Quantum Max Cut on a graph with 8 vertices and 12 edges

On 8 qubits, hᵢⱼ = (1 − SWAPᵢⱼ)/2 projects on a singlet. Bound the top eigenvalue λ of Σ hᵢⱼ over the 12 edges 1–2, 1–5, 2–3, 2–4, 2–6, 2–7, 3–4, 4–5, 5–6, 5–7, 5–8, 7–8.

Bounds are rounded outwards (lower ones down, upper ones up). Percentages come from the printed bounds, and the share of λ that the matching achieves is rounded down.

Any state's score bounds λ from below. A maximum cut, {1,3,4,6,7,8} | {2,5}, misses 3–4, 7–8, and scores 10/2 as a product state. Singlets on the matching 1–5, 2–6, 3–4, 7–8 leave 1/4 on the other edges, and score 4 + 8/4 = 6.

From above, a star of d edges has Σh ≤ (d+1)/2, so the positive parts of 2⟨h⟩ − 1 form a fractional matching. Its dual, yᵢ + yⱼ ≥ 1 with y = 1 on {2,4,5,7} (0 elsewhere), gives λ ≤ (12 + 4)/2 = 8.

Squares of Hermitian operators are nonnegative, and expand by h² = h and {hᵢⱼ, hᵢₖ} = (hᵢⱼ + hᵢₖ − hⱼₖ)/2. Images are under the 4 symmetries generated by (1 6) and (2 5)(3 8)(4 7).
  (2 − (h₁₂ + h₂₆ + h₂₇))² = 4 − 2(h₁₂ + h₂₆ + h₂₇) − 0.5(h₁₆ + h₁₇ + h₆₇), weight 3, 2 images
  (3 − 2(h₂₃ + h₂₄ + h₃₄))² = 9 − 6(h₂₃ + h₂₄ + h₃₄), weight 1, 2 images
The weighted sum is ≥ 0, with constant 2×3×4 + 2×9 = 42. Dropping non-edges, each coefficient of −h should reach 6:
  1–2, 1–5, 2–6, 5–6: 3×2 = 6
  2–3, 5–8: 6
  2–4, 5–7: 6
  2–7, 4–5: 3×2 = 6
  3–4, 7–8: 6
So λ ≤ 42/6 = 7.

Diagonalization certifies 6.70117 ≤ λ ≤ 6.70118. Measured from the lower end, the stars are 19% off and these squares 4.5%. At level k of a hierarchy, a semidefinite program finds the best sum of squares of degree-k polynomials in Paulis or swaps:
  Pauli level 1 (13 moments): λ ≤ 9.5565, 43% off
  swap level 1 (88 moments): λ ≤ 6.7066, 0.081% off
  Pauli level 2 (88 moments): λ ≤ 6.70143, 0.0039% off
  swap level 1 plus products of two edges (175 moments, 0.1 s): λ ≤ 6.70118, <0.001% off

Uncertified ⟨h⟩ at swap level 1 (in brackets, the top eigenstate), for one edge of each symmetry class: 0.72 (0.72) on 1–2, 0.14 (0.12) on 2–3, 0.38 (0.39) on 2–4, 0.47 (0.46) on 2–7, 0.93 (0.94) on 3–4.

Total spin 4 scores 0. For each lower total spin S, the top eigenvalue, and its bound from swap level 1 with ⟨hS²⟩ = S(S+1)⟨h⟩ imposed:
  S = 3, irrep [7,1], dimension 8 − 1 = 7: x/2 ≈ 3.448, where x³ − 12x² + 41x − 40 = 0; bound 3.448
  S = 2, irrep [6,2], dimension 28 − 8 = 20: 6.013; bound 6.022
  S = 1, irrep [5,3], dimension 56 − 28 = 28: 6.386; bound 6.451
  S = 0, irrep [4,4], dimension 70 − 56 = 14: 6.701; bound 6.702
Only S = 0 has a bound reaching λ.

By the printed squares alone, the matching achieves 6/7 ≥ 85.7% of λ.